Choosing N-representability conditions beyond P, Q and G: 10 electrons in 8 orbitals of nitromethane with its N–O4 bond stretched to 1.80 Å

Nitromethane (CH₃NO₂, SMILES C[N+](=O)[O-], with its heavy atoms numbered from the left), with its N–O4 bond stretched from 1.21 to 1.80 Å. Bond lengths in Å: C–N 1.47; N–O3 1.21. We keep 10 electrons in 8 localized RHF/cc-pVDZ orbitals, and freeze the other 22. Filled in the mean field: 1 = σ(N–O3), 2 = σ(C–N), 3 = π(N–O3), 4 = p(O3), 5 = p(O4). Empty: 6 = π*(N–O3), 7 = σ*(C–N), 8 = σ*(N–O3).

H = Σ h_pq E_pq + ½ Σ (pq|rs)(E_pq E_rs − δ_qr E_ps), where E_pq = a_p†a_q + b_p†b_q, and a and b annihilate up and down electrons. Our bounds are for this finite model, defined by these rounded integrals, with h_pq = h_qp, (pq|rs) = (qp|rs) = (rs|pq) and all others zero. Repulsion integrals under 15 were replaced by their mean field. All energies are in millihartree.
h11 = −6156, h22 = −4609, h33 = −4840, h44 = −4824, h55 = −3065, h66 = −4534, h77 = −3374, h88 = −4595, h12 = −180, h14 = −52, h17 = 19, h18 = 154, h23 = 1, h24 = −215, h27 = 693, h28 = −171, h34 = −1, h35 = 10, h36 = 99, h47 = −87, h56 = −187, h67 = 4, h78 = 36
(11|11) = 929, (11|22) = 487, (11|33) = 647, (11|44) = 656, (11|55) = 238, (11|66) = 616, (11|77) = 443, (11|88) = 812, (22|22) = 762, (22|33) = 421, (22|44) = 332, (22|55) = 247, (22|66) = 491, (22|77) = 658, (22|88) = 500, (33|33) = 585, (33|44) = 574, (33|55) = 227, (33|66) = 566, (33|77) = 383, (33|88) = 614, (44|44) = 783, (44|55) = 205, (44|66) = 519, (44|77) = 312, (44|88) = 626, (55|55) = 761, (55|66) = 258, (55|77) = 227, (55|88) = 244, (66|66) = 602, (66|77) = 446, (66|88) = 619, (77|77) = 639, (77|88) = 457, (88|88) = 780
(12|12) = 18, (13|13) = 69, (14|14) = 54, (16|16) = 25, (17|17) = 15, (18|18) = 202, (23|23) = 16, (26|26) = 27, (27|27) = 165, (28|28) = 25, (34|34) = 24, (36|36) = 183, (38|38) = 33, (46|46) = 16, (48|48) = 34, (67|67) = 20, (68|68) = 41, (78|78) = 23
(11|12) = 16, (11|18) = −36, (11|24) = 34, (11|27) = −131, (11|28) = 36, (11|36) = −25, (11|47) = 16, (11|56) = 40, (22|12) = 19, (22|14) = 23, (22|17) = −25, (22|18) = 109, (22|27) = −73, (22|36) = 126, (22|47) = −31, (22|56) = 26, (33|18) = −43, (33|24) = 19, (33|27) = −94, (33|28) = 21, (33|36) = −52, (33|47) = 22, (33|56) = 37, (44|17) = 15, (44|18) = −161, (44|24) = 20, (44|27) = −54, (44|28) = 28, (44|35) = −19, (44|36) = −164, (44|47) = 57, (44|56) = 35, (55|18) = 27, (55|27) = −31, (55|36) = 40, (55|56) = −70, (66|18) = 16, (66|24) = 15, (66|27) = −123, (66|36) = 21, (66|56) = 37, (77|14) = 15, (77|17) = −19, (77|18) = 93, (77|27) = −15, (77|36) = 105, (77|47) = −33, (77|56) = 23, (88|18) = −20, (88|24) = 25, (88|27) = −139, (88|28) = 24, (88|47) = 19, (88|56) = 40
(12|14) = 15, (12|28) = 18, (12|78) = −16, (13|26) = 15, (13|68) = 47, (14|48) = −36, (16|38) = 28, (17|78) = 15, (18|27) = −52, (18|35) = 15, (18|36) = 148, (18|47) = −31, (23|26) = 20, (23|67) = −16, (24|27) = −16, (26|67) = −21, (27|36) = −50, (28|78) = −21, (34|46) = −19, (35|36) = 20, (36|47) = −32

How cheaply can we bound the energy E of the lowest singlet to within 1.5? The variational 2-RDM (two-electron reduced density matrix) lower bound, or bootstrap, is a semidefinite program. Its unknowns are the one- and two-body moments (expectation values), and it minimizes ⟨H⟩ under conditions that the true state meets. The moments that it finds, the minimizer, need not be those of any state. They can be taken real, and averaged over spin rotations. We start with the sum rules ⟨N⟩ = 10, ⟨E_pq N⟩ = 10⟨E_pq⟩ and ⟨S²⟩ = 0, and with ⟨O†O⟩ ≥ 0 for every O that removes two electrons (the P condition), adds two (Q) or moves one (G). At each step we try further conditions, going on to larger ones, up to a limit, if none gains much. We shortlist them by their results, and from that list keep the cheapest that meets the target, or else the cheapest that gains at least half as much as the best.

For orbital 1, say, α1 = a1†a1, β1 = b1†b1, α1′ = 1 − α1, n1 = E11, m1 = 2 − n1, S1 is its spin, and z1, s1 and d1 project on zero, single and double occupation. A configuration lists the number of electrons in each orbital. The upper bound comes from a truncated configuration-interaction (CI) trial state, here multireference CISD (up to two electrons moved from 22222000 or 22022200), at −27495.33. Its main configurations, with their weights rounded down, are 22222000 93.4%, 22022200 3.7%, 12122101 0.94%, 20222020 0.65%, 02222002 0.34%, 22122100 0.18%. We build several such states with the help of full CI, which is affordable here, and pick one with a small error. Full CI also guides the search, by showing how much is left to gain. Numbers are computed in floating point unless they are called proved. Proved bounds are rounded outwards. Unproved energies and gains can be off by 1 in their last digit, as we round them so that they add up. Working uses the printed numbers, an expectation value given without working uses the unrounded moments, and a 0 may be a small number rounded.

Step 1. P, Q and G give −27503.97, which leaves a gap of 8.64. We show a few of the moments, rounded, in units of 10⁻⁴. We mostly pick ones that differ a lot from the trial state's, or that a test below depends on.
moment | meaning | trial state | minimizer
d8 | σ*(N–O3) doubly occupied | 44 | 69
n6 | electrons in π*(N–O3) | 923 | 1111
n7n8 | electrons in σ*(C–N) times electrons in σ*(N–O3) | 12 | 187
S3·S8 | spin correlation of π(N–O3) and σ*(N–O3) | 23 | 41
S6·S8 | spin correlation of π*(N–O3) and σ*(N–O3) | −39 | −62
E63² | a pair from π(N–O3) to π*(N–O3) | −3797 | −3983
E72² | a pair from σ(C–N) to σ*(C–N) | −1632 | −1823
Against the trial state, the minimizer changes the terms of H that move no electrons by +15.0. Among the others, it saves most on moving a pair from π(N–O3) to π*(N–O3) (−3.4), then a pair from σ(C–N) to σ*(C–N) (−3.2), then a pair from σ(N–O3) to σ*(N–O3) (−3.1).
With K = n6 + n7 + n8 electrons excited, ⟨K(K − 1)⟩/⟨K⟩ would be 1 for double excitations alone. It is 1.04 in the trial state and 1.58 in the minimizer, whose excitations come in larger bunches.

Erdahl's T1 condition is ⟨O†O + OO†⟩ ≥ 0 for any sum O of products of three annihilators. The three-body terms cancel. T2 is like T1, but for products of a creator followed by two annihilators. The negative eigenvalues of the whole T1 matrix, over spin orbitals, add up to −1549 in those units, with most weight on products of the orbitals 237 (11%), 127 (8%), 267 (7%) and 168 (6%). Those of T2 add up to −8358, led by 6†27 (3%), 8†27 (3%), 3†27 (2%) and 3†36 (2%).

To find the numbered tests, we scan thousands of simple inequalities at the minimizer, and pick a few that it breaks, favouring short ones with a large estimated gain. For contrast, we sometimes add one that it meets.

(1) The spin of π(N–O3) can couple to σ*(N–O3) only while that holds one electron, and S3·S8 is −¾ in a singlet and ¼ in a triplet. So S3·S8 ≤ ¼ s8.
⟨¼ s8 − S3·S8⟩ = ¼(101) − 41 = −15.75, which is impossible. The trial state gives 4.6. Mixing in 15.75/20.35 ≈ 77% of the trial state would repair it, so alone it can close at most that much of the gap.

(2) The spin of σ*(N–O3) can't pair fully with σ(N–O3) and π*(N–O3) at once. They have spin j ≤ 1, and its product with a spin ½ is at least −(j + 1)/2. So S8·(S1 + S6) ≥ −s8.
⟨s8 + S1·S8 + S6·S8⟩ = 101 + (−67) + (−62) = −28, which is impossible. The trial state gives 5.5.

T2′ extends T2 by letting each of its two squares add its own single annihilators, on any of the same orbitals, to O. Braces limit O to some orbitals. Three sets in braces give the orbitals for each of O's three factors. Doublet or quartet limits O to that spin. We can ask that a few orbitals have a positive reduced density matrix, with only the electron numbers and spins that the other orbitals can complete. Its higher moments are new unknowns, shared with any other condition on those orbitals.
A condition's cost is its number of Lagrange multipliers: one for an equation or inequality, and r(r + 1)/2 for each spin block with r rows, which makes 6304 for P, Q and G. Its least eigenvalue is that of its matrix at the current minimizer, in the moments' units, with a row for each distinct product of operators. Its gain is the rise in the bound when we add it and solve again. A density matrix has a row for each allowed state. Higher moments are chosen to make the least eigenvalue as large as possible, even where kept conditions share them.
To search for good orbitals for a type of condition, we estimate the gains of many choices, solve with up to three of the most promising, and list the best. Other candidates may just take the orbitals of a numbered test. In all we solve with 12 conditions, and list 8.
condition | cost | least eigenvalue | gain
(1) alone | 1 | – | 0.16
(1) for every choice of orbitals | 56 | – | 0.16
(2) for every choice of orbitals | 168 | – | 0.35
quartet T2 on {1,3,6,8} | 300 | −21 | 1.08
density matrices of {1,4,8}, {1,6,8}, {2,3,8} and {2,4,7} | 420 | −3.4 | 1.87
T1 on {2,7}{2,3,6,8}{2,4,7,8} | 885 | −43 | 1.58
T2′ on {2,3,6,8}†{2,7}{2,3,7} | 981 | −25 | 0.80
doublet T1 on {2,3,7}{2,6,7}{4,6,7,8} | 990 | −43 | 1.52
We keep quartet T2 on {1,3,6,8}, and the gap falls to 7.56.

Step 2.
moment | meaning | trial state | minimizer
m4 | holes in p(O3) | 28 | 100
m2n6 | holes in σ(C–N) times electrons in π*(N–O3) | 40 | 224
m4n7 | holes in p(O3) times electrons in σ*(C–N) | 20 | 125
n7n8 | electrons in σ*(C–N) times electrons in σ*(N–O3) | 12 | 131
E72² | a pair from σ(C–N) to σ*(C–N) | −1632 | −1817
⟨K(K − 1)⟩/⟨K⟩ is 1.47, against 1.04 in the trial state.

The negative eigenvalues of T1 add up to −1203, led by 237 (12%), 127 (9%), 267 (9%) and 168 (7%). Those of T2 add up to −6358, led by 6†27 (4%), 3†27 (3%), 8†27 (3%) and 2†26 (3%).

(3) This tests the amplitude for moving an electron from σ(C–N) to σ*(N–O3) with the T2 operators u = E82a7, v = E87a2 and w = n6a7, writing (u,v) for ⟨u†v + vu†⟩.
(u,u) = ⟨n7 − ½ m2n7 + ½ m2n8 − ½ n7n8 − 2 S2·S8⟩ = 218 − ½(396) + ½(113) − ½(131) − 2(−4) = 19
(v,v) = ⟨n7 − ½ m2n7 + ½ m2n8 − ½ n7n8 − 2 S7·S8⟩ = 218 − ½(396) + ½(113) − ½(131) − 2(5) = 1
(w,w) = ⟨n6 + 2 d6⟩ = 1074 + 2(446) = 1966
(u,v) = ⟨−½ n7 + ¼ m2n7 − ¼ m2n8 + ¼ n7n8 − S2·S7 + S2·S8 + S7·S8⟩ = −½(218) + ¼(396) − ¼(113) + ¼(131) − (−14) + (−4) + 5 = 9.5
(u,w) = ⟨E82n6⟩ = 254
(v,w) = ⟨−½ E82n6⟩ = −½(254) = −127
For O = 5u − 4v − w, (O,O) = 25(19) + 16(1) + 1966 − 40(9.5) − 10(254) + 8(−127) = −1479, which is impossible. The trial state gives 2534.

(4) An odd number of electrons in σ(C–N), p(O3) and σ*(C–N) leaves a net spin. With Y = m2 + m4 − n7 − 1 and T = S2 + S4 + S7, Y + 2Tz is odd, so its square is at least 1, and averaging over rotations gives 3Y² + 4T² ≥ 3.
⟨Y²⟩ = ⟨1 − m2 − m4 + 3 n7 + 2 z2 + 2 z4 + 2 d7 + 2 m2m4 − 2 m2n7 − 2 m4n7⟩ = 10000 − 218 − 100 + 3(218) + 2(99) + 2(20) + 2(91) + 2(99) − 2(396) − 2(125) = 9912
⟨T²⟩ = ⟨¾ s2 + ¾ s4 + ¾ s7 + 2 S2·S4 + 2 S2·S7 + 2 S4·S7⟩ = ¾(20) + ¾(60) + ¾(36) + 2(9) + 2(−14) + 2(−20) = 37
⟨3Y² + 4T² − 3⟩ = 3(9912) + 4(37) − 30000 = −116, which is impossible. The trial state gives 21.1.

(5) This tests the amplitude for moving an electron from σ(C–N) to σ*(N–O3) with the T2 operators u = a8†a2a7, v = a1†a2a4 and w = β6a7.
(u,u) = ⟨α2α7α8′ + α2′α7′α8⟩ = ⟨½ n7 − ¼ m2n7 + ¼ m2n8 − ¼ n7n8 + ⅓ S2·S7 − ⅓ S2·S8 − ⅓ S7·S8⟩ = ½(218) − ¼(396) + ¼(113) − ¼(131) + ⅓(−14) − ⅓(−4) − ⅓(5) = 0.5
(v,v) = ⟨α1′α2α4 + α1α2′α4′⟩ = ⟨½ m1 − ¼ m1m2 − ¼ m1m4 + ¼ m2m4 − ⅓ S1·S2 − ⅓ S1·S4 + ⅓ S2·S4⟩ = ½(210) − ¼(61) − ¼(47) + ¼(99) − ⅓(−3) − ⅓(−4) + ⅓(9) ≈ 108
(w,w) = ⟨β6α7 + β6α7′⟩ = ⟨½ n6⟩ = ½(1074) = 537
(u,v) = ⟨a4†a8†a7a1⟩ = ⟨⅙ E41E87 − ⅙ E81E47⟩ = ⅙(78) − ⅙(−126) = 34
(u,w) = ⟨a8†a2β6⟩ = ⟨⅓ E82n6 + ⅙ E62E86⟩ = ⅓(254) + ⅙(−95) ≈ 69
(v,w) = 0
For O = 8u − 2v − w, (O,O) = 64(0.5) + 4(108) + 537 − 32(34) − 16(69) + 4(0) = −1191, which is impossible. The trial state gives 731. So alone it can close at most 1191/1922 ≈ 62% of the gap.

We solve with 13 conditions, and list 10.
condition | cost | least eigenvalue | gain
(5) alone | 1 | – | 0.30
(5) with any coefficients | 6 | −17 | 0.30
(3) with any coefficients | 6 | −36 | 0.08
(4) for every choice of orbitals | 56 | – | 0.08
T2′ on {2,7,8}†{7}{2,4} | 231 | −9.4 | 0.33
quartet T2 on {1,2,4,7} | 300 | −16 | 0.81
density matrices of {1,2,7}, {2,3,7}, {2,4,7} and {2,6,7} | 420 | −2.8 | 1.54
density matrices of {1,4,8}, {1,6,8}, {2,3,8} and {2,4,7} | 420 | −2.8 | 1.23
T2 on {1,2,4,7,8}†{2,4}{2,7} | 750 | −28 | 1.15
doublet T1 on {2,7}{1,2,3,4}{2,6,7,8} | 990 | −29 | 1.47
We keep quartet T2 on {1,2,4,7}, and the gap falls to 6.75.

Step 3.
moment | meaning | trial state | minimizer
z2 | σ(C–N) empty | 71 | 95
m2n6 | holes in σ(C–N) times electrons in π*(N–O3) | 40 | 227
n6n7 | electrons in π*(N–O3) times electrons in σ*(C–N) | 44 | 215
S2·S6 | spin correlation of σ(C–N) and π*(N–O3) | 3 | 18
E61E83 | electrons from σ(N–O3) to π*(N–O3) and from π(N–O3) to σ*(N–O3) | 199 | 106
⟨K(K − 1)⟩/⟨K⟩ is 1.44, against 1.04 in the trial state.

The negative eigenvalues of T1 add up to −1003, led by 237 (12%), 267 (9%), 168 (8%) and 127 (8%). Those of T2 add up to −5358, led by 6†27 (4%), 3†27 (4%), 2†26 (3%) and 8†27 (3%).

(6) The spin of π*(N–O3) can couple to σ(C–N) only while that holds one electron. So S2·S6 ≤ ¼ s2.
⟨¼ s2 − S2·S6⟩ = ¼(28) − 18 = −11, which is impossible. The trial state gives 4.2. So alone it can close at most 11/15.2 ≈ 72% of the gap.

We solve with 17 conditions, and list 12.
condition | cost | least eigenvalue | gain
(6) alone | 1 | – | 0.02
density matrix of {2,6} | 15 | −5.6 | 0.02
T2 on {2,6} | 39 | −11 | 0.01
density matrices of {2,3,7} and {2,4,7} | 210 | −1.2 | 0.74
quartet T2 on {2,3,6,7} | 300 | −19 | 0.54
density matrices of {1,2,7}, {2,3,7}, {2,4,7} and {2,6,7} | 420 | −1.9 | 0.89
T1 on {2,3,4,6,7} | 875 | −28 | 1.04
doublet T1 on {2,7}{3,6,7}{1,2,4,7,8} | 946 | −33 | 0.92
T2 on {3,6}†{1,2,7}{2,4,7,8} | 991 | −27 | 0.75
T1 on {2,7,8}{6,7,8}{1,2,3,4,8} | 1964 | −29 | 1.36
T2 on {2,3,6,7} | 2380 | −35 | 0.68
T2′ on {2,3,6,7}†{2,3,6}{3,6,7} | 2380 | −37 | 0.65
We keep the density matrices of {2,3,7} and {2,4,7}, and the gap falls to 6.01.

Step 4.
moment | meaning | trial state | minimizer
d8 | σ*(N–O3) doubly occupied | 44 | 57
n6 | electrons in π*(N–O3) | 923 | 1051
n6n7 | electrons in π*(N–O3) times electrons in σ*(C–N) | 44 | 152
n7n8 | electrons in σ*(C–N) times electrons in σ*(N–O3) | 12 | 121
E81E63 | electrons from σ(N–O3) to σ*(N–O3) and from π(N–O3) to π*(N–O3) | −1755 | −1850
Against the trial state, the minimizer changes the terms of H that move no electrons by +13.1. Among the others, it saves most on moving two electrons from σ(N–O3) and π(N–O3) to π*(N–O3) and σ*(N–O3) (−3.2), then a pair from π(N–O3) to π*(N–O3) (−2.6), then a pair from σ(C–N) to σ*(C–N) (−2.2).
⟨K(K − 1)⟩/⟨K⟩ is 1.37, against 1.04 in the trial state.

The negative eigenvalues of T1 add up to −778, led by 237 (14%), 267 (10%), 127 (9%) and 168 (9%). Those of T2 add up to −4083, led by 6†27 (4%), 8†27 (3%), 2†26 (3%) and 3†36 (3%).

(7) X = m5 + n8 − m1 takes integer values, so X² ≥ X.
⟨X⟩ = ⟨m5 + n8 − m1⟩ = 31
⟨X²⟩ = ⟨m1 + m5 + n8 + 2 z1 + 2 z5 + 2 d8 − 2 m1m5 − 2 m1n8 + 2 m5n8⟩ = 37
⟨½X(X − 1)⟩ = ½(37) − ½(31) = 3, so it holds. The trial state gives 9.4.

(8) This tests the amplitude for moving an electron from σ(C–N) to σ*(N–O3) with the T2 operators u = b8†a6a8, v = b1†a1a6 and w = b8†a2a6.
(u,u) = ⟨α6α8β8′ + α6′α8′β8⟩ = ⟨½ n8 − d8 + ⅔ S6·S8⟩ = ½(233) − 57 + ⅔(−47) ≈ 28.2
(v,v) = ⟨α1β1′α6 + α1′β1α6′⟩ = ⟨½ m1 − z1 + ⅔ S1·S6⟩ = ½(211) − 45 + ⅔(30) = 80.5
(w,w) = ⟨α2α6β8′ + α2′α6′β8⟩ = ⟨½ n6 − ¼ m2n6 + ¼ m2n8 − ¼ n6n8 + ⅓ S2·S6 + ⅓ S2·S8 + ⅓ S6·S8⟩ = ½(1051) − ¼(159) + ¼(103) − ¼(169) + ⅓(5) + ⅓(0) + ⅓(−47) ≈ 455
(u,v) = ⟨a1†b8†b1a8⟩ = ⟨−⅔ S1·S8⟩ = −⅔(−71) ≈ 47
(u,w) = ⟨−a8†a2α6 + a8†a2β8⟩ = ⟨½ E82n8 − ⅙ E82n6 + ⅙ E62E86⟩ = ½(−7) − ⅙(227) + ⅙(−94) = −57
(v,w) = ⟨−a1†b8†b1a2⟩ = ⟨⅙ E82m1 − ⅓ E81E12⟩ = ⅙(−4) − ⅓(3) ≈ −1.7
For O = 12u − 7v + w, (O,O) = 144(28.2) + 49(80.5) + 455 − 168(47) + 24(−57) − 14(−1.7) ≈ −780, which is impossible. The trial state gives 450. So alone it can close at most 780/1230 ≈ 63% of the gap.

(9) This tests the amplitude for moving two electrons from σ(C–N) and π*(N–O3) to π(N–O3) and σ*(C–N) with the T2 operators u = E67a2, v = E37a2, w = E32a2 and x = E67a8.
(u,u) = ⟨n7 + ½ m2n6 − ½ m2n7 − ½ n6n7 − 2 S6·S7⟩ = 45
(v,v) = ⟨m2 − ½ m2m3 − ½ m2n7 + ½ m3n7 − 2 S3·S7⟩ = 31
(w,w) = ⟨½ m3 + z2 − ½ m2m3⟩ = 530
(x,x) = ⟨n6 − ½ n6n7 − ½ n6n8 + ½ n7n8 − 2 S6·S7⟩ = 956
(u,v) = ⟨½ E63m2 + E73E67⟩ = 29
(u,w) = ⟨½ E32E76⟩ = 156
(u,x) = ⟨−½ E82n6 + ½ E82n7⟩ = −111
(v,w) = ⟨−½ E72m2 + ½ E73E32⟩ = −18
(v,x) = ⟨−½ E82E36⟩ = 35
(w,x) = 0
For O = 6u − 4v − 2w + x, (O,O) = 36(45) + 16(31) + 4(530) + 956 − 48(29) − 24(156) + 12(−111) + 16(−18) − 8(35) − 4(0) = −1844, which is impossible. The trial state gives 2090. So alone it can close at most 1844/3934 ≈ 47% of the gap.

We solve with 16 conditions, and list 11.
condition | cost | least eigenvalue | gain
(8) alone | 1 | – | 0.16
(7) alone | 1 | – | 0.00
(9) alone | 1 | – | 0.06
(9) with any coefficients | 10 | −33 | 0.06
T2 on {1,8}†{6}{1,2,8} | 99 | −5.0 | 0.18
quartet T2 on {2,3,6,7,8} | 1275 | −26 | 0.62
T1 on {1,2,3,6}{2,3,6,7}{2,3,6,7,8} | 1980 | −30 | 0.89
T2 on {2,3,6,7} | 2380 | −32 | 0.31
T1 on {1,2,3,6,7,8} | 2695 | −32 | 1.19
T2′ on {2,3,6}†{2,3,8}{1,2,3,6,7} | 4761 | −26 | 0.80
T1 on {1,4,6,7}{1,2,3,6,7,8}{2,3,4,6,7,8} | 6055 | −34 | 1.92
We keep T1 on {1,2,3,6,7,8}, and the gap falls to 4.82.

Step 5.
moment | meaning | trial state | minimizer
d8 | σ*(N–O3) doubly occupied | 44 | 55
m4 | holes in p(O3) | 28 | 78
n6 | electrons in π*(N–O3) | 923 | 1024
S6·S8 | spin correlation of π*(N–O3) and σ*(N–O3) | −39 | −48
E81E63 | electrons from σ(N–O3) to σ*(N–O3) and from π(N–O3) to π*(N–O3) | −1755 | −1848
⟨K(K − 1)⟩/⟨K⟩ is 1.26, against 1.04 in the trial state.

The negative eigenvalues of T1 add up to −279, led by 127 (11%), 468 (10%), 267 (8%) and 237 (7%). Those of T2 add up to −2041, led by 3†36 (3%), 6†27 (3%), 3†27 (3%) and 6†36 (3%).

(10) This tests the amplitude for moving an electron from σ(C–N) to σ*(N–O3) with the T2 operators u = b8†a6a8, v = b1†a1a6, w = b1†a2a3 and x = b8†a2a6.
(u,u) = ⟨α6α8β8′ + α6′α8′β8⟩ = ⟨½ n8 − d8 + ⅔ S6·S8⟩ = 28
(v,v) = ⟨α1β1′α6 + α1′β1α6′⟩ = ⟨½ m1 − z1 + ⅔ S1·S6⟩ = 80
(w,w) = ⟨β1′α2α3 + β1α2′α3′⟩ = ⟨½ m1 − ¼ m1m2 − ¼ m1m3 + ¼ m2m3 + ⅓ S1·S2 + ⅓ S1·S3 + ⅓ S2·S3⟩ = 62
(x,x) = ⟨α2α6β8′ + α2′α6′β8⟩ = ⟨½ n6 − ¼ m2n6 + ¼ m2n8 − ¼ n6n8 + ⅓ S2·S6 + ⅓ S2·S8 + ⅓ S6·S8⟩ = 447
(u,v) = ⟨a1†b8†b1a8⟩ = ⟨−⅔ S1·S8⟩ = 47
(u,w) = 0
(u,x) = ⟨−a8†a2α6 + a8†a2β8⟩ = ⟨½ E82n8 − ⅙ E82n6 + ⅙ E62E86⟩ = −36
(v,w) = ⟨a1†a6†a3a2⟩ = ⟨⅙ E12E63 − ⅙ E62E13⟩ = −4
(v,x) = ⟨−a1†b8†b1a2⟩ = ⟨⅙ E82m1 − ⅓ E81E12⟩ = 0
(w,x) = ⟨−a3†b8†b1a6⟩ = ⟨−⅙ E31E86 − ⅓ E81E36⟩ = −98
For O = 12u − 7v + 2w + x, (O,O) = 144(28) + 49(80) + 4(62) + 447 − 168(47) + 48(0) + 24(−36) − 28(−4) − 14(0) + 4(−98) = −393, which is impossible. The trial state gives 380. So alone it can close at most 393/773 ≈ 51% of the gap.

We solve with 14 conditions, and list 12.
condition | cost | least eigenvalue | gain
(10) alone | 1 | – | 0.08
(10) with any coefficients | 10 | −2.4 | 0.09
T2 on {1,2,6,8} | 2380 | −2.4 | 0.11
doublet T1 on {3,4,6,7,8}{1,2,3,6,7,8}{2,3,4,6,7,8} | 5565 | −15 | 0.74
T1 on {1,4,6,7}{1,2,3,6,7,8}{2,3,4,6,7,8} | 6055 | −14 | 0.82
T2′ on {1,2,3,4,6,8}†{6,8}{1,3,6,7} | 6363 | −18 | 0.42
T2 on {1,2,3,6,8} | 9150 | −7.8 | 0.47
doublet T1 | 14196 | −16 | 1.05
quartet T2 on {1,2,3,6,7,8}†{1,3,4,5,6,7,8}{2,3,4,5,6,7,8} | 14196 | −13 | 1.00
T2 on {1,2,3,4,6,7,8}†{2,3,4,6}{2,3,6,7} | 15526 | −15 | 0.49
all of T1 | 15792 | −16 | 1.12
T2′ on {1,2,3,6,7,8} | 30201 | −23 | 1.67
We keep doublet T1, and the gap falls to 3.77.

Step 6.
moment | meaning | trial state | minimizer
m4 | holes in p(O3) | 28 | 56
n6 | electrons in π*(N–O3) | 923 | 988
m2n6 | holes in σ(C–N) times electrons in π*(N–O3) | 40 | 101
E81² | a pair from σ(N–O3) to σ*(N–O3) | −1203 | −1279
E81E63 | electrons from σ(N–O3) to σ*(N–O3) and from π(N–O3) to π*(N–O3) | −1755 | −1847

The negative eigenvalues of T1 add up to −20, led by 267 (43%), 247 (26%), 168 (8%) and 368 (8%). Those of T2 add up to −650, led by 3†36 (7%), 6†36 (5%), 6†38 (3%) and 8†68 (3%).

We solve with 6 conditions, and list 4.
condition | cost | least eigenvalue | gain
T1 on {2,3,4,8}{2,4,6,7}{1,2,3,5,7} | 7140 | −2.2 | 0.07
T2′ on {1,3,6,7,8}†{3,6,8}{1,2,3,6,8} | 7938 | −3.2 | 0.23
T2 on {1,2,3,6,8} | 9150 | −4.1 | 0.26
T2′ on {1,2,3,6,7,8} | 30201 | −14 | 0.97
We keep T2′ on {1,2,3,6,7,8}, and the gap falls to 2.80.

Step 7.
moment | meaning | trial state | minimizer
m4 | holes in p(O3) | 28 | 52
n7 | electrons in σ*(C–N) | 183 | 209
m4n6 | holes in p(O3) times electrons in π*(N–O3) | 21 | 49
E63E74 | electrons from π(N–O3) to π*(N–O3) and from p(O3) to σ*(C–N) | 633 | 886
E81E63 | electrons from σ(N–O3) to σ*(N–O3) and from π(N–O3) to π*(N–O3) | −1755 | −1831
Against the trial state, the minimizer changes the terms of H that move no electrons by +6.01. Among the others, it saves most on moving two electrons from σ(N–O3) and π(N–O3) to π*(N–O3) and σ*(N–O3) (−2.13), then two electrons from π(N–O3) and p(O3) to π*(N–O3) and σ*(C–N) (−1.62), then a pair from σ(C–N) to σ*(C–N) (−1.40).

The negative eigenvalues of T1 add up to −15, led by 267 (54%), 247 (31%), 368 (7%) and 127 (3%). Those of T2 add up to −282, led by 3†36 (10%), 6†36 (6%), 7†67 (3%) and 3†27 (3%).

condition | cost | least eigenvalue | gain
T2 on {1,2,3,6,8} | 9150 | 0.03 | 0.00
all of T1 | 15792 | −2.1 | 0.06
T2′ on {1,2,3,4,6,7,8}†{1,3,4,6}{1,2,3,4,8} | 31647 | −9.5 | 0.53
The last addition has cut the gain of T2 on {1,2,3,6,8} from 0.26 to 0.00. We keep T2′ on {1,2,3,4,6,7,8}†{1,3,4,6}{1,2,3,4,8}, and the gap falls to 2.27.

Step 8.
moment | meaning | trial state | minimizer
m2 | holes in σ(C–N) | 170 | 190
m4 | holes in p(O3) | 28 | 45
n6 | electrons in π*(N–O3) | 923 | 958
E72² | a pair from σ(C–N) to σ*(C–N) | −1632 | −1714
E81E63 | electrons from σ(N–O3) to σ*(N–O3) and from π(N–O3) to π*(N–O3) | −1755 | −1806

The negative eigenvalues of T1 add up to −8, led by 247 (40%), 237 (21%), 168 (16%) and 267 (10%). Those of T2 add up to −173, led by 6†27 (5%), 7†27 (5%), 3†36 (4%) and 2†27 (3%).

condition | cost | least eigenvalue | gain
all of T1 | 15792 | −1.0 | 0.02
T2 on {1,2,3,4,6,7,8}†{2,6,7}{1,3,4,7} | 16044 | −1.3 | 0.06
T2′ on {1,2,3,4,5,6,7,8}†{2,3,6,7}{2,4,7,8} | 34380 | −3.2 | 0.13
We keep T2′ on {1,2,3,4,5,6,7,8}†{2,3,6,7}{2,4,7,8}, and the gap falls to 2.14.

We stop here, at our limit of eight steps.

These eight additions cost 113929, and fall short of the target. Leaving out each addition in turn would lose 0.00, 0.00, 0.00, 0.00, 0.21, 0.11, 0.47 and 0.13. For comparison, P, Q and G would leave 4.06 with all of T1 at a cost of 15792, or 1.37 with all of T2′ at a cost of 164856.

For the conditions that we kept, the Lagrange multipliers write H as a constant plus terms with nonnegative expectation values (a sum-of-squares certificate, too long to print). Rounding them and the trial state, checking in exact arithmetic and rounding the result outwards proves −27497.48 ≤ E ≤ −27495.33.
Evaluating the certificate in the trial state shows where the remaining gap is, rounded so as to add up: 0.05 in P, 0.09 in Q, 0.66 in G, 0.22 in doublet T1, 0.34 in T2′ on {1,2,3,6,7,8}, 0.60 in T2′ on {1,2,3,4,6,7,8}†{1,3,4,6}{1,2,3,4,8} and 0.18 in T2′ on {1,2,3,4,5,6,7,8}†{2,3,6,7}{2,4,7,8}. The other conditions have under 0.01 each. Full CI gives −27496.41, so 1.08 of the gap is the trial state's own error.